A ferromagnet with one antiferromagnetic bond on a graph of six sites and nine bonds

For spins ½, Dᵢⱼ = 1/4 − Sᵢ·Sⱼ projects a pair on its singlet. Up to which K is the polarized state, of energy 0, a ground state?
  (a) H = 2D₁₂ + 2D₁₃ + D₁₄ + 2D₂₅ + 2D₃₆ + D₄₅ + D₄₆ + 2D₅₆ − K·D₃₄
  (b) H = D₁₂ + 3D₁₃ + 3D₂₅ + D₃₄ + D₃₆ + D₄₅ + 3D₄₆ + D₅₆ − K·D₁₄
  (c) H = 4D₁₂ + D₁₃ + D₁₄ + 4D₂₅ + D₃₄ + D₄₅ + D₄₆ + D₅₆ − K·D₃₆
  (d) H = 3D₁₂ + 2D₁₃ + 2D₁₄ + 3D₂₅ + D₃₆ + 2D₄₅ + 3D₄₆ + 2D₅₆ − K·D₃₄

Bounds are rounded outwards (lower ones down, upper ones up).

(a) By the octopus inequality of Caputo, Liggett and Richthammer, a star of positive couplings obeys Σᵢ JᵢDₖᵢ ≥ Σ JᵢJⱼDᵢⱼ/ΣJ, summed over the pairs of its ends, just as a star of conductances equals a mesh. Remove sites 2, 1, 5 and 6 in turn:
  2D₁₂ + 2D₂₅ ≥ D₁₅
  2D₁₃ + D₁₄ + D₁₅ ≥ (1/2)D₃₄ + (1/2)D₃₅ + (1/4)D₄₅, making (5/4)D₄₅
  (1/2)D₃₅ + (5/4)D₄₅ + 2D₅₆ ≥ (1/6)D₃₄ + (4/15)D₃₆ + (2/3)D₄₆, making (2/3)D₃₄, (34/15)D₃₆ and (5/3)D₄₆
  (34/15)D₃₆ + (5/3)D₄₆ ≥ (170/177)D₃₄, making (96/59)D₃₄
So H ≥ (96/59 − K)D₃₄, whatever the number of flipped spins.

One flipped spin with amplitudes cᵢ has 2⟨ψ|Dᵢⱼ|ψ⟩ = (cᵢ − cⱼ)². Take the network's voltages, in reverse order: c₃ = 59, c₄ = 0,
  c₆ = (34c₃ + 25c₄)/59 = 34
  c₅ = (5c₄ + 8c₆ + 2c₃)/15 = 26
  c₁ = (2c₃ + c₄ + c₅)/4 = 36
  c₂ = (c₁ + c₅)/2 = 31
Then 2⟨ψ|H|ψ⟩ = 2·5² + 2·23² + 36² + 2·5² + 2·25² + 26² + 34² + 2·8² − 59²K = 5664 − 3481K. The threshold is exactly K = 96/59 ≈ 1.6271.

Subtracting the mean of c leaves this unchanged, and makes the squared norm 7570 − 186²/6 = 1804. At K = 2, then, the ground-state energy is at least 96/59 − 2 = −22/59 ≥ −0.3729 and at most (5664 − 6962)/(2·1804) = −59/164 ≤ −0.3597. Numerically (uncertified) it is −0.361.

(b) Remove sites 2, 3, 5 and 6 in turn:
  D₁₂ + 3D₂₅ ≥ (3/4)D₁₅
  3D₁₃ + D₃₄ + D₃₆ ≥ (3/5)D₁₄ + (3/5)D₁₆ + (1/5)D₄₆, making (16/5)D₄₆
  (3/4)D₁₅ + D₄₅ + D₅₆ ≥ (3/11)D₁₄ + (3/11)D₁₆ + (4/11)D₄₆, making (48/55)D₁₄, (48/55)D₁₆ and (196/55)D₄₆
  (48/55)D₁₆ + (196/55)D₄₆ ≥ (2352/3355)D₁₄, making (96/61)D₁₄
So H ≥ (96/61 − K)D₁₄.

The voltages are c₁ = 61, c₄ = 0,
  c₆ = (49c₄ + 12c₁)/61 = 12
  c₅ = (4c₄ + 4c₆ + 3c₁)/11 = 21
  c₃ = (3c₁ + c₄ + c₆)/5 = 39
  c₂ = (c₁ + 3c₅)/4 = 31
Then 2⟨ψ|H|ψ⟩ = 30² + 3·22² + 3·10² + 39² + 27² + 21² + 3·12² + 9² − 61²K = 5856 − 3721K. The threshold is exactly K = 96/61 ≈ 1.5738.

The squared norm becomes 6788 − 164²/6 = 6916/3. At K = 2, then, the ground-state energy is at least 96/61 − 2 = −26/61 ≥ −0.4263 and at most (5856 − 7442)/(2·(6916/3)) = −183/532 ≤ −0.3439. Numerically it is −0.352.

(c) Remove sites 2, 1, 4 and 5 in turn:
  4D₁₂ + 4D₂₅ ≥ 2D₁₅
  D₁₃ + D₁₄ + 2D₁₅ ≥ (1/4)D₃₄ + (1/2)D₃₅ + (1/2)D₄₅, making (5/4)D₃₄ and (3/2)D₄₅
  (5/4)D₃₄ + (3/2)D₄₅ + D₄₆ ≥ (1/2)D₃₅ + (1/3)D₃₆ + (2/5)D₅₆, making D₃₅ and (7/5)D₅₆
  D₃₅ + (7/5)D₅₆ ≥ (7/12)D₃₆, making (11/12)D₃₆
So H ≥ (11/12 − K)D₃₆.

The voltages are c₃ = 12, c₆ = 0,
  c₅ = (7c₆ + 5c₃)/12 = 5
  c₄ = (5c₃ + 6c₅ + 4c₆)/15 = 6
  c₁ = (c₃ + c₄ + 2c₅)/4 = 7
  c₂ = (c₁ + c₅)/2 = 6
Then 2⟨ψ|H|ψ⟩ = 4·1² + 5² + 1² + 4·1² + 6² + 1² + 6² + 5² − 12²K = 132 − 144K. The threshold is exactly K = 11/12 ≈ 0.9167.

The squared norm becomes 290 − 36²/6 = 74. At K = 1, then, the ground-state energy is at least 11/12 − 1 = −1/12 ≥ −0.0834 and at most (132 − 144)/(2·74) = −3/37 ≤ −0.0810. Numerically it is −0.0811.

(d) Remove sites 2, 1, 5 and 6 in turn:
  3D₁₂ + 3D₂₅ ≥ (3/2)D₁₅
  2D₁₃ + 2D₁₄ + (3/2)D₁₅ ≥ (8/11)D₃₄ + (6/11)D₃₅ + (6/11)D₄₅, making (28/11)D₄₅
  (6/11)D₃₅ + (28/11)D₄₅ + 2D₅₆ ≥ (3/11)D₃₄ + (3/14)D₃₆ + D₄₆, making D₃₄, (17/14)D₃₆ and 4D₄₆
  (17/14)D₃₆ + 4D₄₆ ≥ (68/73)D₃₄, making (141/73)D₃₄
So H ≥ (141/73 − K)D₃₄.

The voltages are c₃ = 146, c₄ = 0,
  c₆ = (17c₃ + 56c₄)/73 = 34
  c₅ = (14c₄ + 11c₆ + 3c₃)/28 = 29
  c₁ = (4c₃ + 4c₄ + 3c₅)/11 = 61
  c₂ = (c₁ + c₅)/2 = 45
Then 2⟨ψ|H|ψ⟩ = 3·16² + 2·85² + 2·61² + 3·16² + 112² + 2·29² + 3·34² + 2·5² − 146²K = 41172 − 21316K. The threshold is exactly K = 141/73 ≈ 1.9315.

The squared norm becomes 29059 − 315²/6 = 25043/2. At K = 2, then, the ground-state energy is at least 141/73 − 2 = −5/73 ≥ −0.0685 and at most (41172 − 42632)/(2·(25043/2)) ≤ −0.0582. Numerically it is −0.0585.